Bounds on the lowest ²Σ⁺ and ⁴Σ⁺ levels of three electrons on charges 5/2 and 1 at R = 1.25 bohr

Three electrons move in the continuum around fixed point charges: X(1) and X(2) are a distance R apart, where R = 1.25. In atomic units Ĥ = h₁ + h₂ + h₃ + 1/r₁₂ + 1/r₁₃ + 1/r₂₃, with h = −∇²/2 − (5/2)/r_X(1) − 1/r_X(2). Energies omit the Coulomb energy among the centres, (5/2)/1.25 = 2. The point group is C∞v, of whose rotations about the z axis only multiples of 45° are used to sort the states. In each of the sectors ²Σ⁺ (totally symmetric) and ⁴Σ⁺, the levels are E₀ ≤ E₁ ≤ …, with each multiplet counted once. Enclose E₀.

Bounds are rounded outwards (lower ones and ρ down, upper ones up). Percentage gaps come from the printed numbers.

The simplest bound unites the centres. With the hydrogen-like g_A = −∇²/2 − 3.5/r_A, h = (5/7)g_X(1) + (2/7)g_X(2), so dropping the repulsion and filling each g's shells gives at least −13.78125 for doublets (1s² 2s) and −9.1875 for quartets (1s 2s 2p). The states of h below −0.31 are counted by the eigenvalues above 1 of its Birman–Schwinger kernel. Expanding that in 1300 Sturmians, with a bound on the rest, shows that eigenvalue number 31 is at most 0.911, so there are only 30: 10×σ + 6×π + 3×δ + φ. Gaussian orbitals |i⟩ approximate those, and 7×σ + 3×π + δ more allow for correlation. Bounds on their residuals prove h ≥ Σ eᵢ|i⟩⟨i| − 0.31(1 − P), where P projects on all 45. These are the main ones used below, with their radius about the centre of charge, their mean inverse distance from each kind of centre (which shows where they sit) and their e:

orbital | √⟨r²⟩ | ⟨1/r_X(1)⟩ | ⟨1/r_X(2)⟩ | e
1σ | 0.749 | 2.48 | 0.86 | −3.948
2σ | 1.44 | 0.89 | 1.34 | −1.814
1π | 1.81 | 0.73 | 0.61 | −1.333
3σ | 2.35 | 0.69 | 0.44 | −1.186
4σ | 3.6 | 0.39 | 0.47 | −0.739
5σ | 3.0 | 0.43 | 0.46 | −0.723
1δ | 3.4 | 0.36 | 0.35 | −0.653
6σ | 4.9 | 0.33 | 0.24 | −0.570
1φ | 5.5 | 0.21 | 0.21 | −0.378

Without repulsion a configuration has its bare energy, the sum of its e. Bazley's projection restores part of the repulsion: by Cauchy–Schwarz, 1/r₁₂ is at least the operator that is (Q r₁₂ Q)⁻¹ on a set Q of orbital pairs and 0 elsewhere. One use of it is to split Ĥ into pairs, as half the sum of hᵢ + hⱼ + 2/rᵢⱼ. Each term is then above −4.545 (³Σ⁺) as a triplet and −5.438 (¹Σ⁺) as a singlet. That gives (3/4)(−4.545 − 5.438) ≥ −7.488 for doublets, which have on average 3/2 pairs of each kind, and (3/2)(−4.545) ≥ −6.818 for quartets, whose three pairs are all triplets. With the three projected repulsions kept together, a state with an electron outside P is only known to lie above the other two electrons' bound plus that electron's −0.31. That is a ceiling on the bounds, at −6.561 − 0.31 = −6.871 for doublets and −5.116 − 0.31 = −5.426 for quartets. With all pairs in Q, the sectors with the lowest bounds are:

sector | lowest configuration | bare | configurations | E₀ ≥
²Σ⁺ | (1σ)² 2σ | −3.948 − 3.948 − 1.814 = −9.710 | 3698 | −7.103
²Π | (1σ)² 1π | −3.948 − 3.948 − 1.333 = −9.229 | 5118 | ceiling
²Δ | (1σ)² 1δ | −3.948 − 3.948 − 0.653 = −8.549 | 3740 | ceiling
²Φ | (1σ)² 1φ | −3.948 − 3.948 − 0.378 = −8.274 | 2462 | ceiling
⁴Σ⁺ | 1σ 2σ 3σ | −3.948 − 1.814 − 1.186 = −6.948 | 1574 | −5.490
⁴Π | 1σ 2σ 1π | −3.948 − 1.814 − 1.333 = −7.095 | 2429 | −5.470
⁴Σ⁻ | 1σ (1π)² | −3.948 − 1.333 − 1.333 = −6.614 | 1132 | ceiling
⁴Δ | 1σ 2σ 1δ | −3.948 − 1.814 − 0.653 = −6.415 | 1737 | ceiling
⁴Φ | 1σ 2σ 1φ | −3.948 − 1.814 − 0.378 = −6.140 | 1141 | ceiling

The next bare energies in ²Σ⁺ are (1σ)² 3σ at −9.082, (1σ)² 4σ at −8.635 and (1σ)² 5σ at −8.619. The next bare energies in ⁴Σ⁺ are 1σ 2σ 4σ at −6.501, 1σ 2σ 5σ at −6.485 and 1σ 2σ 6σ at −6.332. With Q limited to pairs of the lowest orbitals (37 s in all), the ceiling and the first two levels' bounds are:

orbitals | ²Σ⁺ ceiling | E₀ ≥ | E₁ ≥ | ⁴Σ⁺ ceiling | E₀ ≥ | E₁ ≥
2 | −7.050 | −7.927 | −7.480 | −5.592 | −6.360 | −5.975
4 | −7.045 | −7.922 | −7.475 | −5.483 | −6.360 | −5.913
5 | −7.024 | −7.454 | −7.438 | −5.478 | −5.908 | −5.892
7 | −7.019 | −7.298 | −7.280 | −5.467 | −5.728 | −5.563
13 | −7.017 | −7.294 | −7.278 | −5.467 | −5.728 | −5.563
17 | −7.010 | −7.285 | −7.036 | −5.463 | −5.540 | −5.489
30 | −7.007 | −7.282 | ceiling | −5.462 | −5.538 | ceiling
37 | −6.976 | −7.235 | ceiling | −5.448 | −5.518 | ceiling
45 | −6.871 | −7.103 | ceiling | −5.426 | −5.490 | ceiling

For a normalized ψ of K symmetrized correlated Gaussians, λ = ⟨Ĥ⟩ is an upper bound and r = (Ĥ − λ)ψ is the residual. If λ < ρ ≤ E₁, then (Ĥ − E₀)(Ĥ − ρ) ≥ 0, which gives Temple's E₀ ≥ λ − ‖r‖²/(ρ − λ). Even with half its kinetic energy, h is certified to stay above −7.2. So with T the electrons' kinetic energy and any s > 0, Ĥ + c ≥ (T + s)/2 for c = 21.6 + s/2. Dividing the product by Ĥ + c discounts the residual's short wavelengths, and gives the weighted bound E₀ ≥ λ − μ(ρ + c)/(ρ − λ) for a certified μ ≥ 2⟨r|(T + s)⁻¹|r⟩. Both norms are rounded up far enough to cover the rounding of λ.

²Σ⁺ has ρ = −6.871, s = 5 and c = 24.1:

K | λ | ‖r‖² | μ | Temple's bound | weighted bound | seconds
4 | −6.876 | 12.8 | 0.172 | −2566.9 | −599.554 | 0.3
8 | −6.939 | 11.6 | 0.120 | −177.6 | −37.344 | 0.6
16 | −6.995 | 6.78 | 0.0445 | −61.7 | −13.178 | 1.4
32 | −7.015 | 4.69 | 0.0166 | −39.6 | −9.002 | 3.8
64 | −7.022 | 2.58 | 0.00452 | −24.2 | −7.538 | 12
128 | −7.024 | 1.31 | 0.000996 | −15.59 | −7.137 | 37
256 | −7.0244 | 0.636 | 0.000198 | −11.18 | −7.0467 | 140

In the last row ρ − λ = 0.1534, so the weighted bound subtracts 0.000198·17.229/0.1534 ≤ 0.0223.

⁴Σ⁺ has ρ = −5.426, s = 5 and c = 24.1:

K | λ | ‖r‖² | μ | Temple's bound | weighted bound | seconds
4 | −5.360 | 8.87 | 0.124 | no bound | no bound | 0.3
8 | −5.437 | 7.82 | 0.0631 | −716.4 | −112.558 | 0.6
16 | −5.464 | 5.11 | 0.0236 | −140.0 | −17.062 | 1.4
32 | −5.476 | 2.81 | 0.00701 | −61.7 | −8.095 | 4.0
64 | −5.4800 | 1.64 | 0.00175 | −35.9 | −6.0852 | 12
128 | −5.4807 | 0.866 | 0.000393 | −21.4 | −5.6149 | 40
256 | −5.4809 | 0.468 | 9.47×10⁻⁵ | −14.01 | −5.5132 | 140

In the last row ρ − λ = 0.0549, so the weighted bound subtracts 9.47×10⁻⁵·18.674/0.0549 ≤ 0.0323.

Here are the lower bounds together. In brackets is each one's gap to the best upper bound, relative to the ionization energy (the ion's ground energy, from a separate trial function, less this level's upper bound: −6.497 + 7.024 = 0.527 for ²Σ⁺) and the mean electron repulsion (1.277 for ⁴Σ⁺).

method | ²Σ⁺ | ⁴Σ⁺
united centres | −13.782 (1282%) | −9.188 (290%)
bare | −9.710 (510%) | −6.948 (115%)
pairs | −7.488 (88%) | −6.818 (105%)
Bazley, 45 orbitals | −7.103 (15%) | −5.490 (0.71%)
Temple | −11.18 (789%) | −14.01 (668%)
weighted | −7.0467 (4.2%) | −5.5132 (2.5%)
E₀ ∈ | [−7.0467, −7.0244] | [−5.490, −5.4809]

⁴Σ⁺ − ²Σ⁺ is in [1.5344, 1.5658], and the first row whose bound on ⁴Σ⁺ proves that order is "bare". Adding 2 for the centres puts ²Σ⁺ above −5.047, at least 0.238 above separated centres with two 1s electrons on a charge 5/2 and one 1s electron on a charge 1 (at most −(5/2 − 5/16)² − 1/2 ≤ −5.285, by a screened 1s² trial function). The lowest doublet is ²Σ⁺, as the same methods give at least −6.871 in every other sector. The lowest quartet is ⁴Σ⁺, as the same methods give ⁴Π ≥ −5.470 and at least −5.426 in every other sector. The last trial functions have these means, which are not bounds (Σ runs over the electrons or their pairs, and equivalent centres are averaged):

state | kinetic energy | r₁₂ | Σ1/rᵢⱼ | Σ1/r_X(1) | Σ1/r_X(2)
²Σ⁺ | 5.716 | 1.92 | 2.311 | 4.963 | 2.645
⁴Σ⁺ | 4.705 | 3.02 | 1.277 | 3.643 | 2.356